Free energy of a lattice gas with plaquette interactions

Each site of the infinite square lattice is empty (0) or occupied (1). Every 2×2 block has Boltzmann weight 2 with one particle; 1 with just a diagonal pair or three particles; and is otherwise forbidden. Bound κ = lim Z^(1/N), where Z sums these weights on a rectangle of N sites with free boundaries. The free energy per site is −kT ln κ.

Bounds are rounded outwards (lower ones down, upper ones up). Gaps and percentages come from the printed numbers.

Let λₙ and μₙ be the growth factors of Z per row on an open strip and on a cylinder, with rows of n sites. Building Z column by column instead uses a matrix S that is symmetric, because the weights are mirror symmetric. Rayleigh's principle for S, with half of a strip as trial vector, gives κ^(n−m) ≥ λₙ/λₘ for odd m < n, and tr Sⁿ gives κⁿ ≤ μₙ for even n (Calkin–Wilf).

Each growth factor is the top eigenvalue of a transfer matrix T. Rows equivalent under spatial symmetry form one class. Entry (i, j) sums the weights of all rows of class j that can follow one of class i. Rows that are forbidden, or that nothing can follow, are left out.

Strip of 1, on 0, 1: T = [1 1; 1 1], so λ₁ = 2.
Strip of 2, on 00, 01, 11: T = [0 4 0; 2 1 1; 0 2 0] has the characteristic factor x² − x − 10, so λ₂ = (1 + √41)/2 ≈ 3.7016.
Cylinder of 2, joined both ways round, on 00, 01, 11: T = [0 8 0; 4 1 1; 0 2 0] has the characteristic factor x² − x − 34, so μ₂ = (1 + √137)/2 ≈ 6.3523.
Strip of 3, on 000, 001, 010, 011, 101, 111: T = [0 0 4 0 4 0; 0 4 2 2 0 0; 4 4 0 0 1 1; 0 2 0 1 1 0; 4 0 1 2 0 1; 0 0 1 0 1 0] maps (40, 33, 44, 15, 32, 10) to (304, 250, 334, 113, 244, 76), so 113/15 ≤ λ₃ ≤ 244/32. Numerically, λ₃ ≈ 7.5898.
Cylinder of 3, on 001, 011: T = [8 0; 0 2], so μ₃ = 8.
Strip of 4, on 0000, 0001, 0010, 0011, 0101, 0110, 0111, 1001, 1011, 1111: T = [0 0 0 0 16 0 0 0 0 0; 0 0 8 0 4 0 0 0 4 0; 0 8 4 0 2 0 2 4 0 0; 0 0 0 0 2 2 0 4 0 0; 8 4 2 2 1 0 1 0 1 1; 0 0 0 4 0 0 0 0 2 0; 0 0 2 0 1 0 0 0 1 0; 0 0 8 8 0 0 0 0 0 0; 0 4 0 0 1 1 1 0 1 0; 0 0 0 0 2 0 0 0 0 0] maps (32, 27, 32, 10, 32, 4, 7, 21, 10, 4) to (512, 424, 506, 156, 501, 60, 106, 336, 161, 64), so 60/4 ≤ λ₄ ≤ 161/10. Numerically, λ₄ ≈ 15.779.
Cylinder of 4, on 0000, 0001, 0011, 0101, 0111, 1111: T = [0 0 0 32 0 0; 0 16 0 4 4 0; 0 0 8 0 0 0; 16 8 0 1 2 1; 0 4 0 1 1 0; 0 0 0 2 0 0] has the characteristic factor x³ − 18x² − 531x + 8738, so μ₄ ≈ 25.349.
Cylinder of 6, on 000000, 000001, 000011, 000101, 000111, 001001, 001011, 001111, 010101, 010111, 011011, 011111, 111111: T = [0 0 0 0 0 0 0 0 128 0 0 0 0; 0 0 0 64 0 0 0 0 16 16 0 0 0; 0 0 0 0 0 0 32 0 0 0 0 0 0; 0 64 0 16 0 16 0 0 4 8 0 4 0; 0 0 0 0 0 16 0 0 4 0 4 0 0; 0 0 0 32 32 32 0 0 0 0 0 0 0; 0 0 16 0 0 0 12 4 0 0 0 0 0; 0 0 0 0 0 0 8 0 0 0 0 0 0; 64 48 0 12 12 0 0 0 1 3 0 3 1; 0 16 0 8 0 0 0 0 1 1 1 1 0; 0 0 0 0 8 0 0 0 0 2 2 0 0; 0 0 0 4 0 0 0 0 1 1 0 0 0; 0 0 0 0 0 0 0 0 2 0 0 0 0], so μ₆ ≈ 104.54.

Each eigenvalue lies between a Rayleigh quotient and the largest ratio (Tv)ᵢ/vᵢ of a positive vector (Collatz–Wielandt), and what follows uses those enclosures unrounded, or the exact values. The table skips some odd n, takes the best m, and gives the least gap so far in ln κ over the estimated entropy, Δ ≈ 0.15 per site.
n | m | κ ≥ | κ ≤ | gap/Δ | time
2 | 1 | 1.8507 | 2.5204 | 206% | <0.01 s
3 | 1 | 1.9480 | – | 172% | <0.01 s
4 | 3 | 2.0789 | 2.2439 | 51% | <0.01 s
5 | 3 | 2.0913 | – | 47% | <0.01 s
6 | 5 | 2.0997 | 2.1705 | 22% | <0.01 s
8 | 5 | 2.1036 | 2.1383 | 11% | <0.01 s
10 | 7 | 2.1049 | 2.1221 | 5.4% | 0.02 s
12 | 7 | 2.1053 | 2.1138 | 2.7% | 0.06 s
14 | 9 | 2.1056 | 2.1098 | 1.3% | 0.3 s
15 | 13 | 2.1058 | – | 1.3% | 0.2 s
16 | 11 | 2.1057 | 2.1079 | 0.66% | 1 s

Parity matters here: λ₇/λ₆ = 2.10824 exceeds κ and μ₃^(1/3) = 2.000 is below κ.

Altogether 2.1058 ≤ κ ≤ 2.1079, so 0.74469 ≤ ln κ ≤ 0.74570. Averaging each interaction independently, like Pauling, gives κ ≈ 2 × 7/8 = 1.7500, whose logarithm lies 123% of Δ below the lower bound.